Pairing of 27 active spin-½ fermions in momentum shells of a periodic square: quasi-spin bounds

Above one frozen level, the model keeps seven levels at ε = 0, 1, 3, 4, 7, 8, 9 (in model units), with room for 4, 4, 4, 8, 4, 4, 8 time-reversed pairs. Of the 27 spin-½ fermions, one in level 4 stays unpaired (seniority 1), and its fixed energy 4 is left out. With p_j pairs in level j, and S₊ = Σ S_j₊ creating a pair in any state,
H = 2 p₂ + 6 p₃ + 8 p₄ + 14 p₅ + 16 p₆ + 18 p₇ − G S₊S₋, G = 1.5.
Bound the lowest energy E in this sector.

Bounds are rounded outwards (lower ones down, upper ones up), and the terms that go into them to the safe side. Gaps come from the printed numbers, unless stated otherwise.

Blocking leaves Ω = 4, 4, 4, 7, 4, 4, 8 places for 13 pairs. The levels are quasi-spins 2, 2, 2, 7/2, 2, 2, 4, with S_j₊S_j₋ = p_j(Ω_j − p_j + 1). The Fermi sea p = (4, 4, 4, 1, 0, 0, 0) gives E ≤ 40 − 1.5·(4·1 + 4·1 + 4·1 + 1·7) = 11.5. The total quasi-spin is ≤ 35/2, so its Casimir gives S₊S₋ ≤ 13·23 = 299 and E ≥ 40 − 1.5·299 = −408.5. The state φ that attains 299 fills each level to 13/35, and has energy (13/35)·352 − 448.5 ≤ −317.7.

Cauchy–Schwarz. With weights w = 0.13, 0.13, 0.13, 0.19, 0.11, 0.11, 0.2 of sum 1, S₊S₋ ≤ Σ S_j₊S_j₋/w_j, so H ≥ Σ f_j(p_j) with convex f_j:
f₁ = −(1.5/0.13) p(5 − p), increments −46.2, −23.1, 0, 23.1
f₂ = 2 p − (1.5/0.13) p(5 − p), increments −44.2, −21.1, 2.0, 25.1
f₃ = 6 p − (1.5/0.13) p(5 − p), increments −40.2, −17.1, 6.0, 29.1
f₄ = 8 p − (1.5/0.19) p(8 − p), increments −47.3, −31.5, −15.7, 0.1, 15.9, 31.7, 47.5
f₅ = 14 p − (1.5/0.11) p(5 − p), increments −40.5, −13.3, 14.0, 41.3
f₆ = 16 p − (1.5/0.11) p(5 − p), increments −38.5, −11.3, 16.0, 43.3
f₇ = 18 p − (1.5/0.2) p(9 − p), increments −42.0, −27.0, −12.0, 3.0, 18.0, 33.0, 48.0, 63.0
The 13 smallest increments end at −15.7 (next: −13.3) and give p = (2, 2, 2, 3, 1, 1, 2), so E ≥ −69.24 − 65.24 − 57.24 − 94.43 − 40.55 − 38.55 − 69 ≥ −434.3.

Schur complement. The state φ draws 13 of 35 places without replacement, so its energy variance is (13·22/34)·[5008/35 − (352/35)²] ≤ 352.79. Orthogonal to φ the quasi-spin is ≤ 33/2, so S₊S₋ ≤ 12·22 and H ≥ 40 − 1.5·264 = −356. With φ's energy rounded down, the lower root of (−317.76 − E)(−356 − E) = 352.79 gives E ≥ −363.7.

Two-level pieces. Write H as a sum of six pieces, each with one step of the spectrum and a share of G, so that E is at least the sum of their minima. With q pairs above level k, a piece is tridiagonal in q, for two quasi-spins that Perron–Frobenius makes maximal.
k | piece | quasi-spins | q | lowest ≥
1 | 2 q − 0.12 S₊S₋ | 2, 31/2 | 9 to 13 | −13.72
2 | 4 q − 0.33 S₊S₋ | 4, 27/2 | 5 to 13 | −60.70
3 | 2 q − 0.18 S₊S₋ | 6, 23/2 | 1 to 13 | −37.97
4 | 6 q − 0.555 S₊S₋ | 19/2, 8 | 0 to 13 | −134.13
5 | 2 q − 0.165 S₊S₋ | 23/2, 6 | 0 to 12 | −41.69
6 | 2 q − 0.15 S₊S₋ | 27/2, 4 | 0 to 8 | −39.97
Piece 1 has diagonal (−7.32, −7.12, −6.44, −5.28, −3.64) and off-diagonal −0.12·(√880, √1386, √1440, √988). Shifted by 13.72, its pivots are 6.40, 4.62, 2.96, 1.43, 0.16 > 0.
Summing all six, E ≥ −328.18.

Barta. No off-diagonal element of H is positive, so E is at least the least local energy Hψ/ψ of any ψ > 0. With the amplitude Π x_j^p_j on each placement of the 13 pairs, Hψ/ψ = Σ 2ε_j p_j − G[13 + (Σ p_j/x_j)(Σ (Ω_j − p_j) x_j)]. For x = 1, 0.96, 0.883, 0.846, 0.758, 0.733, 0.709, the five lowest of the 12,290 fillings p and the highest are
(0, 0, 0, 0, 4, 4, 5): 210 − 1.5·(13 + 17.7863·19.421) ≥ −327.65
(0, 0, 0, 0, 4, 3, 6): 212 − 1.5·(13 + 17.8325·19.445) ≥ −327.63
(0, 0, 0, 0, 4, 2, 7): 214 − 1.5·(13 + 17.87862·19.469) ≥ −327.62
(0, 0, 0, 0, 4, 1, 8): 216 − 1.5·(13 + 17.9248·19.493) ≥ −327.62
(0, 0, 0, 0, 3, 4, 6): 214 − 1.5·(13 + 17.8775·19.47) ≥ −327.62
(4, 2, 0, 0, 0, 0, 7): 130 − 1.5·(13 + 15.9564·18.047) ≥ −321.45
So E ≥ −327.65.

The projected BCS state (S₁₊ + 0.96 S₂₊ + 0.89 S₃₊ + 0.85 S₄₊ + 0.76 S₅₊ + 0.73 S₆₊ + 0.71 S₇₊)¹³|blocked⟩/13! has a squared norm of about 1.17×10⁷, the t¹³ coefficient of (1 + t)⁴ (1 + 0.9216 t)⁴ (1 + 0.7921 t)⁴ (1 + 0.7225 t)⁷ (1 + 0.5776 t)⁴ (1 + 0.5329 t)⁴ (1 + 0.5041 t)⁸. It has ⟨p⟩ ≈ 1.87, 1.79, 1.63, 2.70, 1.33, 1.26, 2.42 and, from unrounded values, Σ 2ε_j⟨p_j⟩ ≤ 117.3057 and ⟨S₊S₋⟩ ≥ 294.52801, so E ≤ 117.3057 − 1.5·294.52801 ≤ −324.486. Barta's least and greatest local energies Hψ/ψ for a converged ψ > 0 (12,290 components, 0.5 s) give −324.492 ≤ E ≤ −324.491, with ⟨p⟩ ≈ 1.87, 1.79, 1.63, 2.71, 1.33, 1.27, 2.40. That upper bound is a gain of 335.991 on the sea, of which this projected state misses 0.0015%.

The column G = 1.5 gives the gap from each lower bound above to −324.491, as a share of that gain. The other two use their own gains, and retuned, unrounded bounds.
method | G = 0.375 | G = 1.5 | G = 6 | time
Casimir | 160% | 25% | 5.6% | <1 ms
Cauchy–Schwarz | 67% | 33% | 25% | 0.1 s
Schur | 138% | 12% | 0.076% | <1 ms
two-level pieces | 28% | 1.1% | 0.058% | 0.2 s
Barta | 21% | 0.94% | 0.049% | 0.1 s